Is there a gap in a four-state chain with the moves 02 ↔ 23 and 10 ↔ 22?

Each site of an infinite chain has the states |0⟩, |1⟩, |2⟩, |3⟩, and H = Σhᵢ, where hᵢ acts on 2 consecutive sites as P₁ + 3P₂ + P₃, with orthogonal projectors on
P₁: |02⟩ − |23⟩
P₂: |10⟩ − 2|22⟩
P₃: |13⟩
Bound Δ, the infimum of the positive spectrum over all finite defects and domain walls between zero-energy states.

Lower bounds on the levels εₘ are rounded down.

The moves conserve the count 2N(1) + N(2). Up to period 3, the repeating patterns on which no term acts are 0, 1, 3, 03, 12, 003, 012, 032, 033 and 112.

On 3 sites, h₁+h₂ splits the strings on which it acts into connected classes:
002 023 233: [[1,−1,0], [−1,2,−1], [0,−1,1]]/2, eigenvalues 0, 1/2, 3/2
010 022 232 (and 1 more with this spectrum): [[6,−12,0], [−12,29,−5], [0,−5,5]]/10, characteristic polynomial x(5x² − 20x + 9), eigenvalues 0, (10 − √55)/5, (10 + √55)/5
013 (and 7 more with this spectrum): 1
020 230 (and 2 more with this spectrum): [[1,−1], [−1,1]]/2, eigenvalues 0, 1
100 220 (and 3 more with this spectrum): [[3,−6], [−6,12]]/5, eigenvalues 0, 3
102 123 210 222: [[11,−5,0,−12], [−5,5,0,0], [0,0,6,−12], [−12,0,−12,48]]/10, characteristic polynomial x(50x³ − 350x² + 447x − 117), eigenvalues 0, 0.356, 1.21, 5.43

Lower bounds. Let εₘ be the least nonzero level of m consecutive terms with open ends. Terms more than 1 apart commute, so their products are ≥ 0, and ‖h‖ ≤ 3. Squaring the block and adding its translates, as Knabe did, then gives Δ ≥ (mεₘ − 3)/(m − 1), which no length below makes positive. A semidefinite program also looks for a γ for which H² − γH splits into positive m-term pieces and positive distant products, so Δ ≥ γ.
m | largest matrix | εₘ ≥ | in the class of | unknowns in the program | γ | seconds
2 | 4 | 0.3558 | 102 | 3 | fails (≈ −1.9) | 0.02
3 | 7 | 0.1560 | 1032 | 30 | fails (≈ −0.24) | 0.05
4 | 13 | 0.0879 | 10332 | 214 | none | 0.2
5 | 24 | 0.0599 | 103332 | – | not run | 0.2

Upper bounds. H maps a finite defect in such patterns only to other shapes and positions of it, and any positive level among these is at least Δ (z is the Bloch phase per step, tried at ±1). A search of hundreds of defects for low levels gave these examples:
- …111 000… and …111 22 000… form a closed class, which stays in place. On it 5H = [[3,−6], [−6,12]]. Here there is 1 zero mode, and the next level is 3.
- …111 333… cannot move. On it H = 1.
- …000 2 333… only hops, in steps of 1. On it 2H = 2 − z − z⁻¹. Its rank is 0 at z = 1 but 1 at z = −1. So a band rises continuously from zero, as about 0.50 times the squared change in wave number.

Hence Δ = 0, and no block of any length could give a positive bound.